The lowest Fᵉ level of four bosons on a centre of charge 18, by projecting the repulsion

Four identical spinless bosons of unit mass and charge −1 move around a fixed charge Z = 18. In the continuum and in atomic units, H = Σᵢ(pᵢ²/2 − 18/rᵢ) + Σᵢ<ⱼ 1/rᵢⱼ. The sector Fᵉ has L = 3 and even parity, with multiplets at E₁ ≤ E₂ ≤ …. Enclose E₁.

Bounds and ranges are rounded outwards (lower ends down, upper ends up), with the blocks' levels rounded down. The shares kept and each step's gap come from the printed numbers.

Without repulsion the orbitals lie at −162/n², and Fᵉ begins with 1s²2p4f at −374.625; 1s²2p5f at −370.98. So E₁ ≥ −374.625. As Z → ∞ the lowest level becomes 1s²2p4f. The hydrogenic Slater integrals of 1s²2p4f, in units of Z, are F⁰ = 5/8 for 1s²; F⁰ = 59/243, G¹ = 112/2187 for 1s2p; F⁰ = 122069/1953125, G³ = 704/48828125 for 1s4f; F⁰ = 14713/236196, F² = 4085/413343, G² = 4784/1594323, G⁴ = 1040/531441 for 2p4f.

For a projector P on pair functions, Cauchy–Schwarz gives 1/r₁₂ ≥ P(P r₁₂ P)⁻¹P (Bazley). With a single function this replaces ⟨1/r₁₂⟩ by 1/⟨r₁₂⟩. At Z = 18 the six pairs of 1s²2p4f Fᵉ are:
pair | number | ⟨1/r₁₂⟩ | ⟨r₁₂⟩ | share kept
1s² S | 1 | F⁰ = 11.25 | 0.1215 | 73%
1s2p P° | 2 | F⁰ + G¹/3 = 4.678 | 0.2838 | 75%
1s4f F° | 2 | F⁰ + G³/7 = 1.125 | 1.003 | 89%
2p4f Fᵉ | 1 | F⁰ − F²/5 − 3G²/35 + G⁴/21 = 1.083 | 1.041 | 89%
Summed over pairs, that keeps 18.2 of a repulsion of 23.9.

Let P cover all pairs from 1s, 2p, 4f, so that a boson outside this set feels no repulsion. Lower all omitted orbitals of each l to the first of them, written for instance ≥5f (Fox). This comparison Hamiltonian splits into blocks. The inner block, with all four in the set, has nine states, starting at −356.366. The others have infinitely degenerate levels. Here are the lowest few, one for each symmetry of the core, which is named by its largest component:
1s²2p P° + ≥5f: −349.194 − 162/25 ≥ −355.674
1s² S + ≥3d, ≥3d: −315.741 − 162/9 − 162/9 ≥ −351.741
1s²4f F° + ≥3p: −323.873 − 162/9 ≥ −341.873
No such block undercuts −356.366, so E₁ ≥ −356.366.

Next we add hydrogenic shells or compact orbitals r^(l+j) exp(−36r), j = 0, 1, …, whose one-boson levels are also replaced by lower bounds. Compact (1,1) means one s and one p in all. At each step E₁ lies above the lesser of the two block columns, and below full CI in the same orbitals, all verified in interval arithmetic. Gaps are relative to 22.967, the best CI energy's rise above −374.625, and times leave out the integrals and the other moves.
step | added | states | inner block's lowest level | lowest other block | CI | gap | seconds | other moves tried, and their gaps
1 | 1s, 2p, 4f | 9 | −356.366 | P° + ≥5f at −355.674 | −350.688 | 25% | 0.1 | –
2 | compact (1,1) | 36 | −353.960 | P° + ≥5f at −353.266 | −350.804 | 14% | 0.04 | 3p, 5f: 21%
3 | compact (2,2,1) | 205 | −353.039 | P° + ≥5f at −352.343 | −350.983 | 9.0% | 0.1 | 3p, 5f: 9.9%
4 | 3p, 5f | 786 | −352.764 | P° + ≥6f at −350.126 | −351.481 | 5.6% | 0.2 | compact (3,3,2,1): 6.3%
5 | compact (3,3,2,1) | 3371 | −352.364 | P° + ≥6f at −349.724 | −351.564 | 3.5% | 0.6 | 4p, 6f: 5.0%
6 | compact (5,4,3,2) | 10507 | −352.182 | P° + ≥6f at −349.542 | −351.612 | 2.5% | 1.3 | 4p, 6f: 3.0%
7 | compact (7,6,5,4,3) | 91821 | −352.000 | P° + ≥6f at −349.365 | −351.658 | 1.5% | 13 | 4p, 6f: 2.2%
Thus −352.000 ≤ E₁ ≤ −351.658, from step 7.

These diagnostics are uncertified, and use unrounded values. The last CI state's repulsion of 21.9 comes mainly from the pair symmetries below. The fourth column is the share that the projection misses in each step's own CI state. The last is how far the lowest inner level, whichever state that then is, falls if this symmetry's repulsion is dropped.
symmetry | pairs | repulsion | missed at steps 1–7 | fall
S | 1.00 | 10.9 | 27%, 6.6%, 3.3%, 3.3%, 2.4%, 1.9%, 1.3% | 11.0
P° | 2.00 | 8.19 | 25%, 15%, 6.9%, 5.0%, 2.3%, 1.5%, 0.69% | 8.68
F° | 2.00 | 1.90 | 11%, 11%, 11%, 3.2%, 3.2%, 3.1%, 2.5% | 2.00
Fᵉ | 1.00 | 0.914 | 11%, 11%, 11%, 3.9%, 3.9%, 3.8%, 3.5% | 0.930
In all 0.28 is missed, 51% of it in S pairs, against a last gap of 0.342. Traces aside, the CI state (in brackets, the inner block's) has 2.000 (2.000) s, 1.000 (1.000) p and 1.000 (1.000) f bosons, and in unscreened orbitals it includes 90.4% (93.5%) 1s²2p4f, 7.5% (4.2%) 1s²2p5f and 1.4% (1.3%) 1s²3p4f.

A core with L = 0 and even parity can't couple with a free boson to Fᵉ. The Fᵉ continuum starts at the lowest P° level of three bosons, which a separate calculation puts in [−344.65, −344.64]. So E₁ is bound by 7.00 to 7.36. With the inner block's next level in place of its lowest, the lower bound on E₂ first clears −351.658 at step 4, with −350.211, and reaches −349.451 at step 7, which proves E₂ − E₁ ≥ 2.207.

Beyond first order, Δ = E₁ + (37/32)Z² − 1.32989Z lies in [−1.314, −0.971]. Projection and CI at other charges give:
Z = 6 (1s, 2p–4p, 3d, 4f–8f + 14 compact): E₁ in [−34.749, −34.640], Δ in [−1.104, −0.994]
Z = 10 (1s, 2p–3p, 3d, 4f–6f + 25 compact): E₁ in [−103.467, −103.325], Δ in [−1.141, −0.998]